Stretching zero-point energy of CSe₂

Consider the 2 bonds of CSe₂, leaving out all other motion: 1 and 2 are C–Se (1.697 Å, a = 1.79 Å⁻¹). With Δrᵢ a bond's extension and aᵢ its Morse parameter, let xᵢ = aᵢΔrᵢ ∈ ℝ, pᵢ = −i∂/∂xᵢ and yᵢ = 1 − exp(−xᵢ). Wilson's kinetic matrix and B3LYP/def2-TZVPP force constants, rounded and without couplings under 0.4%, give symmetric matrices g and f. In cm⁻¹, H = p·gp + y·fy, with

p·gp = 5.18(p₁² + p₂²) − 9p₁p₂,
y·fy = 49100(y₁² + y₂²) + 7800y₁y₂.

Bound its lowest eigenvalue E. All claims are about this model, not about experiment.

Bounds, including any figure marked "at least" or "at most", are rounded outwards (lower ones down, upper ones up); within lower bounds, ε and d·η/2 are rounded up, and the bonds' energies down. The percentages below come from the printed numbers.

Uncoupled, each bond would be a Morse oscillator with energy √(gᵢᵢfᵢᵢ) − gᵢᵢ/4, in all 2·503.024 = 1006.048. Since |2gᵢⱼpᵢpⱼ| ≤ ε(gᵢᵢpᵢ² + gⱼⱼpⱼ²) for ε = |gᵢⱼ|/√(gᵢᵢgⱼⱼ), and likewise for f, paying for the cross terms leaves the shares (0.131, 0.131) of the gᵢᵢ and (0.92, 0.92) of the fᵢᵢ. So E ≥ 2·174.9 = 349.8, and with one quantum in bond 1 the next level is at least 698.61.

Completing a square with any vector field F(x) gives p·gp ≥ div F − F·g⁻¹F. Take F = N(y − η) for a matrix N with diagonal d, so that div F = Σdᵢ(1 − yᵢ), and put η = f⁻¹d/2. What remains is a quadratic form, and

E ≥ tr N − d·η/2 whenever f − Nᵀg⁻¹N ⪰ 0.

For N = diag(189.8, 189.8) that matrix has the pivots 20800, 46.9, and E ≥ 379.6 − 0.34. The choice N = √(gf) makes the matrix vanish. Its trace is half the sum of the harmonic frequencies 379.7, 1322.9, which before their rounding is at least 851.30. It has d = (425.65, 425.65) and η = (0.00402, 0.00402), whose unrounded values give d·η/2 ≤ 1.71. A rounded version that passes the test exactly is N = [425.65, −235.81; −235.81, 425.65], which gives 849.59.

From above, take the product of exp(−bᵢ(1 − mᵢ)xᵢ + bᵢyᵢ), with b = (97.36, 97.36) and means ⟨y⟩ = m = (0.00476, 0.00476). Its energy is 501.92 (kinetic) + 501.91 (variances) + 2.40 (m·fm). Ritz's method multiplies it by polynomials in y. Each distance below is to the best opposite bound, 849.59 or 849.96, relative to the anharmonic correction 1.71.

method | bound | distance | time
N diagonal | ≥ 379.26 | 27500% | 20 ms
N full (4 entries) | ≥ 849.59 | 22% | 1 ms
degree 0 (1 function) | ≤ 1006.3 | 9160% | 20 ms
degree 2 (6 functions) | ≤ 883.6 | 1990% | 10 ms
degree 4 (15 functions) | ≤ 859.3 | 568% | 10 ms
degree 6 (28 functions) | ≤ 852.9 | 194% | 10 ms
degree 8 (45 functions) | ≤ 850.9 | 77% | 10 ms
degree 12 (91 functions) | ≤ 850.03 | 26% | 20 ms
degree 16 (153 functions) | ≤ 849.96 | 22% | 20 ms

Temple's inequality cannot start, since 698.61 is 151 below the trial energy. So 849.59 ≤ E ≤ 849.96 for CSe₂, and the uncoupled value is too high by at least 150.

Relative to the diagonal, bonds 1 and 2 are coupled by −0.869 in g and 0.079 in f, and their y's have correlation −0.605 in the Ritz state. Ignoring it costs at most 480 from below (N diagonal) and at most 160 from above (a product).

Gaps and ratios use the printed bounds unless stated. Intermediate decimals and uncertified values are each rounded from full precision. The final lower bound is that of the full N, kept to eight decimals.